Seven pairs in 14 random-matrix levels, with constant pairing

A grain has 14 twofold levels at ε₁, …, ε₁₄ = 0, 1.4, 3, 3.5, 3.8, 4.1, 6.3, 7.5, 7.7, 9.9, 10.3, 11.8, 12, 13. With b_i† creating a pair in level i and n_i = b_i†b_i = 0 or 1, H = Σ 2ε_i n_i − Σ G_ij b_i†b_j, where G_ij = 0.8 for all i and j. Bound the lowest energy E of 14 electrons that are all paired (3,432 states).

Bounds are rounded outwards (lower ones down, upper ones up). Gaps come from the printed numbers.

The best single filling of seven levels gives E ≤ 44.2 − 5.6 = 38.6. Second-order perturbation theory lowers that by 0.8²/2.4 + 0.8²/2.8 + 0.8²/6.8 + 0.8²/7.2 + … (49 terms) ≈ 2.806, to 35.794, which the bounds below show to be over E. ⟨H⟩ is linear in the positive matrix P_ij = ⟨b_i†b_j⟩ of trace 7, and a single pair's energies are ≥ −3.11, 1.46, 4.34, 6.44, …, so E ≥ 7·(−3.11) = −21.77. Yang's cap of 7·8/14 = 4 on P's eigenvalues gives E ≥ 4·(−3.11) + 3·1.46 ≥ −8.06.

Projected BCS gives E ≤ 29.544 and diagonalization gives E ≤ 29.449, a gain of 9.151 on the single filling, and gaps are shares of that. Minimizing ⟨H⟩ under more and more conditions that every state obeys (⪰ 0 marks a Gram matrix) gives lower bounds:
(1) P ⪰ 0, ⟨n_i⟩ ≤ 1 and Σ⟨n_i⟩ = 7 (105 moments, 50 ms): E ≥ −12.565, gap 459%. This optimum has |P(1,2)| = 1.00, above √((1 − ⟨n₁⟩)(1 − ⟨n₂⟩)) = √((1 − 1.00)(1 − 1.00)), which (2) forbids.
(2) Holes, ⟨b_i b_j†⟩ ⪰ 0 (105 moments, 50 ms): E ≥ 15.274, gap 155%.
(3) Positive density matrices for all 91 sets of two levels (196 moments, 0.3 s): E ≥ 15.274, no gain to these digits.
(4) ⟨n_i n_j⟩ ⪰ 0 and Σ_j ⟨n_i n_j⟩ = 7⟨n_i⟩ (196 moments, 0.3 s): E ≥ 29.053, gap 4.3%.
(5) The 28 matrices ⟨m b_i†b_j + (1 − m) b_j b_i†⟩ ⪰ 0, with m = n_k or 1 − n_k and i, j ≠ k (196 moments, 0.4 s): E ≥ 29.053, no gain to these digits.
(6) Both halves of (5) separately, with Σ_(k≠i,j) ⟨n_k b_i†b_j⟩ = 6 P_ij for i ≠ j (1,288 moments, 2 s): E ≥ 29.067, gap 4.2%.
At (5), dropping (2) gives 28.961, (3) gives 16.966 and (4) gives 24.116.

Some of the moments at some of these optima (uncertified), beside the trial states':
optimum | (1) | (2) | (4) | projected BCS | diagonalization
⟨n₁⟩ | 1.00 | 0.72 | 0.92 | 0.92 | 0.93
⟨n₄⟩ | 1.00 | 0.50 | 0.82 | 0.82 | 0.82
⟨n₅⟩ | 0.92 | 0.50 | 0.81 | 0.80 | 0.80
⟨n₆⟩ | 0.79 | 0.50 | 0.79 | 0.78 | 0.79
⟨n₇⟩ | 0.33 | 0.50 | 0.56 | 0.55 | 0.56
⟨n₈⟩ | 0.23 | 0.50 | 0.37 | 0.39 | 0.38
⟨n₉⟩ | 0.22 | 0.50 | 0.35 | 0.36 | 0.36
⟨n₁₀⟩ | 0.13 | 0.50 | 0.17 | 0.18 | 0.18
⟨n₁₁⟩ | 0.12 | 0.50 | 0.16 | 0.16 | 0.16
⟨n₁₄⟩ | 0.08 | 0.32 | 0.08 | 0.08 | 0.08
P(7,1) | 0.57 | 0.38 | 0.13 | 0.15 | 0.14
P(7,6) | 0.51 | 0.50 | 0.22 | 0.23 | 0.23
P(7,8) | 0.28 | 0.50 | 0.34 | 0.28 | 0.29
P(7,9) | 0.27 | 0.50 | 0.32 | 0.28 | 0.28
P(7,14) | 0.16 | 0.40 | 0.13 | 0.16 | 0.15
P's top eigenvalue | 7.00 | 6.46 | 2.67 | 2.66 | 2.65

So E is 29.067 to 29.449, with the lower bound from step (6), whose own certificate isn't printed. Other sectors are bounded by separate runs of step (6) and of the trial states. With levels 7 and 8 blocked by single electrons (energy 6.3 + 7.5) and six pairs in the rest, the total is 36.893 to 37.097. Breaking that pair changes the energy by 7.444 to 8.030, against 1.2 without interaction. With levels 6 and 8 blocked by single electrons (energy 4.1 + 7.5) and six pairs in the rest, the total is 38.136 to 38.393. Breaking that pair changes the energy by 8.687 to 9.326, against 3.4 without interaction.